The best order of 5 unequal parallel dipoles on a ring

5 classical particles move on a circle of radius 1: 2 of kind A (moment q = 1), 1 of kind B (moment q = 2), 1 of kind C (moment q = 6) and 1 of kind D (moment q = 9). A pair at chord distance r adds qq′/r³. Find the order in the ground state, and enclose its energy E₀.

Bounds, including the cost of other orders, are rounded outwards (lower ones down, upper ones up), and the closest rival's energy down and its slack up. Percentages come from the printed bounds.

Clusters first. Each pair is best off diametrically opposite, which gives AA 1 × 0.125, AB 2 × 0.25, AC 2 × 0.75, AD 2 × 1.125, BC 1 × 1.5, BD 1 × 2.25, CD 1 × 6.75. So E₀ ≥ 14.875. The sum of a triple's three such pair energies has the minimum (certified as below) AAB 0.943 (×1), AAC 2.255 (×1), AAD 3.181 (×1), ABC 3.503 (×2), ABD 4.909 (×2), ACD 11.163 (×2), BCD 14.856 (×1). Each pair lies in 3 triples, and dividing the total by 3 gives E₀ ≥ 20.12. The 5 clusters of 4, divided by 3, give 25.97.

In a fixed cyclic order a pair's angle θ stays between 0 and 2π, and with r = 2 sin(θ/2) its energy has a second derivative of at least (3/32)qq′. Under shifts δ with Σqδ = 0, the pairs' Taylor terms ½ × (3/32)qq′(δ − δ′)² add up to (57/64)Σqδ², as Σq = 19. So trial angles with net torques G (per radian) bound their whole order by E ≥ E_trial − Σ (16/57)G²/q. Take ABCAD at 0, 53.3, 133, 204.3, 283.2 degrees. For each later particle, a row gives the distance, the pair energy and the torque on that particle, each calculated from the angles.
A₁ | 0.897, 2.77038, 8.28 | 1.834, 0.97245, 0.634 | 1.955, 0.13379, −0.043 | 1.242, 4.69427, −8.884
B₂ | 1.282, 5.70118, 10.246 | 1.936, 0.2755, 0.107 | 1.813, 3.01874, −2.107
C₃ | 1.166, 3.78818, 7.922 | 1.933, 7.47937, 2.985
A₄ | 1.271, 4.38532, 7.994
particle | G | slack
A₁ | 0.013 | 4.7×10⁻⁵
B₂ | 0.034 | 0.00016
C₃ | −0.027 | 3.4×10⁻⁵
A₄ | −0.008 | 1.8×10⁻⁵
D₅ | −0.012 | 4.5×10⁻⁶
The rows' pair energies sum to 8.57089 + 8.99542 + 11.26755 + 4.38532. The minimum for ABCAD is therefore in [33.2189, 33.2192].

trial for ABCAD | lower | upper | gap/E₀
equal spacing | −10 | 36 | 138%
equilibrium rounded to 5° | 31.8 | 33.3 | 4.5%
equilibrium rounded to 1° | 33.168 | 33.221 | 0.16%
equilibrium rounded to 0.1° | 33.21890 | 33.21918 | 0.00084%
Measured from the final upper bound, the cluster bounds leave 55%, 39% and 22%.

The closest rival, ABDAC, taken at 0, 53, 141, 220, 291, has the torques −0.09, −0.139, 0.175, −0.138, 0.192, so it can't go below its energy less its slack, 33.335 − 0.014 = 33.321. Certifying all 6 orders (up to rotation and reflection) at their equilibria, in interval arithmetic, took under 0.01 s.
rank | order | spacings, each to the nearest degree | E, at least
1 | ABCAD | 53, 80, 71, 79, 77 | 33.21915
2 | ABDAC | 53, 88, 79, 71, 69 | 33.335
3 | AACBD | 45, 68, 81, 89, 76 | 33.525
4 | ABACD | 52, 52, 68, 113, 76 | 34.43
5 | AABCD | 44, 51, 78, 112, 75 | 34.79
6 | AABDC | 43, 51, 87, 112, 67 | 34.94
The first equilibrium's energy is at most 33.21916. So 33.21915 ≤ E₀ ≤ 33.21916, and the ground state is ABCAD. Any inequivalent order costs at least 0.11 more, about 0.33% of E₀.